Hydrogen in a lens-shaped cavity and an electric field

Hard paraboloids keep an electron to r + z < 3 and r − z < 4, with H = −½∇² − 1/r + 0.2z, in atomic units. Enclose E, the lowest level with L_z = 0, in the 3D continuum.

Bounds are rounded outwards (lower ones down, upper ones up), as are the least and greatest ratios before they are added. Gaps come from the printed numbers.

The cavity runs from z = −2 to 1.5, so the free atom gives E ≥ −0.5 − 0.4.

With ξ = r + z, η = r − z and ψ = f(ξ)g(η), r(H − ε)ψ/ψ = α(ξ) + β(η) − 1, where
  αf = −ξf″ − f′ + (0.05ξ² − ½εξ)f,
  βg = −ηg″ − g′ + (−0.05η² − ½εη)g.
For positive f and g that vanish at the wall, min α + min β ≥ 1 proves E ≥ ε, and max α + max β ≤ 1 proves E ≤ ε, since (H − ε)ψ/ψ then has one sign (Barta). Put ξ = 3t in f and η = 4t in g, with derivatives in t from now on. When a quotient's numerator and denominator are expanded in t^j(1 − t)^(n − j), it is a weighted mean of the ratios of their coefficients.

At ε = −0.28:
  3αf = −t f″ − f′ + (1.26t + 1.35t²)f, and a finite α needs f″(1) = −f′(1),
  f = (1 − t)(24 − 19t + 8t² − t³) = 24 − 43t + 27t² − 9t³ + t⁴,
  α = (43 − 34.76t + 24.46t² − 15.57t³ + 9.54t⁴ − 1.35t⁵)/[3(24 − 19t + 8t² − t³)],
  with ratios 43/72 ≈ 0.59722, 180.24/303 ≈ 0.59485, 315.42/516 ≈ 0.61128, 279.25/447 ≈ 0.62472, 127.74/198 ≈ 0.64515, 25.32/36 ≈ 0.70333.
  βg = −0.25t g″ − 0.25g′ + (0.56t − 0.8t²)g, and a finite β needs g″(1) = −g′(1),
  g = (1 − t)(16 − 10t + 8t² − 5t³ + t⁴) = 16 − 26t + 18t² − 13t³ + 6t⁴ − t⁵,
  β = (6.5 − 2.54t − 0.65t² + 6.23t³ − 9.2t⁴ + 4.56t⁵ − 0.8t⁶)/(16 − 10t + 8t² − 5t³ + t⁴),
  with ratios 6.5/16 ≈ 0.40625, 36.46/86 ≈ 0.42395, 84.15/198 ≈ 0.42500, 108.23/247 ≈ 0.43818, 77.69/174 ≈ 0.44649, 28.55/65 ≈ 0.43923, 4.1/10 ≈ 0.41000.
Since 0.5948 + 0.4062 > 1, E ≥ −0.28.

At ε = −0.22:
  3αf = −t f″ − f′ + (0.99t + 1.35t²)f,
  f = (1 − t)(28 − 22t + 9t² − t³) = 28 − 50t + 31t² − 10t³ + t⁴,
  α = (50 − 46.28t + 32.02t² − 20.79t³ + 11.16t⁴ − 1.35t⁵)/[3(28 − 22t + 9t² − t³)],
  with ratios 50/84 ≈ 0.59524, 203.72/354 ≈ 0.57548, 346.9/603 ≈ 0.57529, 297.59/522 ≈ 0.57010, 130.52/231 ≈ 0.56502, 24.76/42 ≈ 0.58952.
  βg = −0.25t g″ − 0.25g′ + (0.44t − 0.8t²)g,
  g = (1 − t)(28 − 16t + 12t² − 7t³ + t⁴) = 28 − 44t + 28t² − 19t³ + 8t⁴ − t⁵,
  β = (11 − 4.68t − 3.69t² + 11.83t³ − 12.68t⁴ + 6.04t⁵ − 0.8t⁶)/(28 − 16t + 12t² − 7t³ + t⁴),
  with ratios 11/28 ≈ 0.39286, 61.32/152 ≈ 0.40342, 137.91/352 ≈ 0.39179, 170.27/441 ≈ 0.38610, 118.87/312 ≈ 0.38099, 44.01/117 ≈ 0.37615, 7.02/18 ≈ 0.39000.
Since 0.5953 + 0.4035 < 1, E ≤ −0.22.

Polynomials fitted to flatten α and β do better, and are checked exactly. Numerical solutions guide the fits and each ε. The ranges are taken at ε ≈ E, and gaps are relative to the free level's binding 1/2. Degree 2 gave no enclosure.
degree | range of α | range of β | lower | upper | relative gap | seconds
3 | 0.050 | 0.18 | −0.68 | −0.10 | 1.2 | 0.2
4 | 0.0029 | 0.030 | −0.281 | −0.230 | 0.10 | 0.1
6 | 1.2e-4 | 7.5e-4 | −0.2503 | −0.2490 | 0.0026 | 0.1
8 | 1.1e-6 | 4.3e-6 | −0.2495672 | −0.2495596 | 1.5e-5 | 0.2
11 | 2.2e-10 | 3.3e-9 | −0.2495632149 | −0.2495632099 | 1.0e-8 | 0.2
α and β approach the separation constants 0.5934 and 0.4066 (uncertified).

Varying the coefficient of z:
coefficient of z | lower | upper
−0.2 | −0.18594 | −0.18593
0 | −0.21170 | −0.21169
0.2 | −0.24957 | −0.24956
0.4 | −0.30006 | −0.30005
E is concave in that coefficient, so at 0.2 the chords give −0.253 ≤ ⟨z⟩ ≤ −0.189.